A strict-correlation bound on the ground state of five electrons hopping on 8 sites of a triangular lattice

A finite lattice model has five spin-½ electrons, at most two per site. Along two unit vectors at 60°, the sites are A (1,0), B (2,0), C (0,1), D (2,1), E (0,2), F (1,2), G (0,3), H (1,3):

   A B
  C   D
   E F
    G H

The Coulomb pair energy 100/r is rounded to w = 100, 58, 50, 38, 33 at squared distances r² = 1, 3, 4, 7, 9. A pair on one site has w = 200. An attraction −w to each of E, F and H (−200 on the site itself) gives the rounded site energies v = A −141, B −146, C −196, D −216, E −358, F −400, G −300, H −358. With n_i counting the particles on site i, the Hamiltonian is Ĥ = T + Σ v_i n_i + W, where W is the total repulsion and T hops with amplitude −t = −10 along the bonds AB, AC, BD, CE, DF, EF, EG, FG, FH, GH. E₀ is its lowest eigenvalue.

Bounds are rounded outwards (lower ones down, upper ones up). Gaps come from the printed numbers.

The pair energies are
    A   B   C   D   E   F   G   H
A 200 100 100  58  58  50  38  33
B     200  58 100  50  58  38  38
C         200  50 100  58  50  38
D             200  58 100  50  58
E                 200 100 100  58
F                     200 100 100
G                         200 100
H                             200

Upper bounds. Without hopping, the best configuration (list of occupied sites) is AEFHH, with repulsion 58 + 50 + 33 + 33 + 100 + 58 + 58 + 100 + 100 + 200 = 790 and site energy −1615, so E₀ ≤ −825. A trial vector from diagonalizing 1568 states of least |S_z| gives E₀ ≤ −863.50, with ⟨n⟩ = A 0.51, B 0.34, C 0.14, D 0.08, E 1.07, F 1.10, G 0.34, H 1.44 (rounding makes them total 5.02). Gaps are relative to the 38.50 that hopping gains.

Lower bounds. For any potential u, Ĥ = (T + Σ (v_i + u_i) n_i) + (W − Σ u_i n_i). The first part describes free fermions, and is at least the sum of its lowest filled levels, which are rounded down here. The second is classical, and is at least its minimum over the 504 configurations.
1. Take u = 0. The filled levels sum to −2·406.62 − 2·358.35 − 355.89 = −1885.83. The classical minimum is 575, at ACDGH. So E₀ ≥ −1310.83 (gap 1162%).
2. Take u = −v, which leaves bare hopping. The filled levels sum to −2·28.00 − 2·15.65 − 10.38 = −97.68. The classical minimum is 790 − 1615 = −825, at AEFHH. So E₀ ≥ −922.68 (gap 154%).
3. Take the mean field of the trial occupations, Σ_{j≠i} w_ij ⟨n_j⟩ + 100⟨n_i⟩, rounded and shifted: u = (0, 5, 50, 70, 119, 175, 157, 109). The filled levels sum to −2·256.09 − 2·243.40 − 218.59 = −1217.57. The classical minimum is 638 − 496 = 142, at BCFGH. So E₀ ≥ −1075.57 (gap 551%).
4. Maximize over u, which is Kohn–Sham theory with the strictly correlated functional, and round: u = (0, 5, 56, 73, 204, 235, 146, 199). The filled levels sum to −2·186.12 − 2·160.49 − 157.41 = −850.63. The classical minimum is 737 − 784 = −47, at AEFGH (tied with AEFHH, BEFGH and CDEFH). So E₀ ≥ −897.63 (gap 89%).

Before u is rounded, mixtures of the free ground states and of the classical minima share one density, A 0.27, B 0.33, C 0.40, D 0.40, E 1.00, F 1.00, G 0.56, H 1.03 (uncertified; rounding makes them total 4.99). The determinant of the filled levels is itself a trial state, with energy at most −790.0, which is worse than not hopping at all. The gap of 34.13 has two sources: the trial vector lies 20.70 above step 4's sum of levels and 13.43 above its classical minimum. Eight of the vector's likeliest configurations are
configuration | repulsion W | Σu | W − Σu above its minimum | probability
AEFHH | 790 | 837 | 0 | 0.202
AEFGH | 737 | 784 | 0 | 0.146
BEFHH | 800 | 842 | 5 | 0.119
BEFGH | 742 | 789 | 0 | 0.109
AEFFH | 849 | 873 | 23 | 0.086
CEFHH | 850 | 893 | 4 | 0.051
BEFFH | 862 | 878 | 31 | 0.048
CEFGH | 804 | 840 | 11 | 0.028

Changing the hopping, with u optimized anew and each gap relative to that hopping's gain:
t | E₀ ≥, with u = 0 | E₀ ≥, best u | E₀ ≤ | gap
2 | −1299.5 | −835.86 | −828.29 | 230%
5 | −1302.1 | −857.40 | −839.21 | 128%
10 | −1310.9 | −897.63 | −863.50 | 89%
20 | −1340.7 | −980.50 | −926.88 | 53%
50 | −1479.6 | −1239.68 | −1159.30 | 24%
200 | −2696.3 | −2621.21 | −2520.86 | 5.9%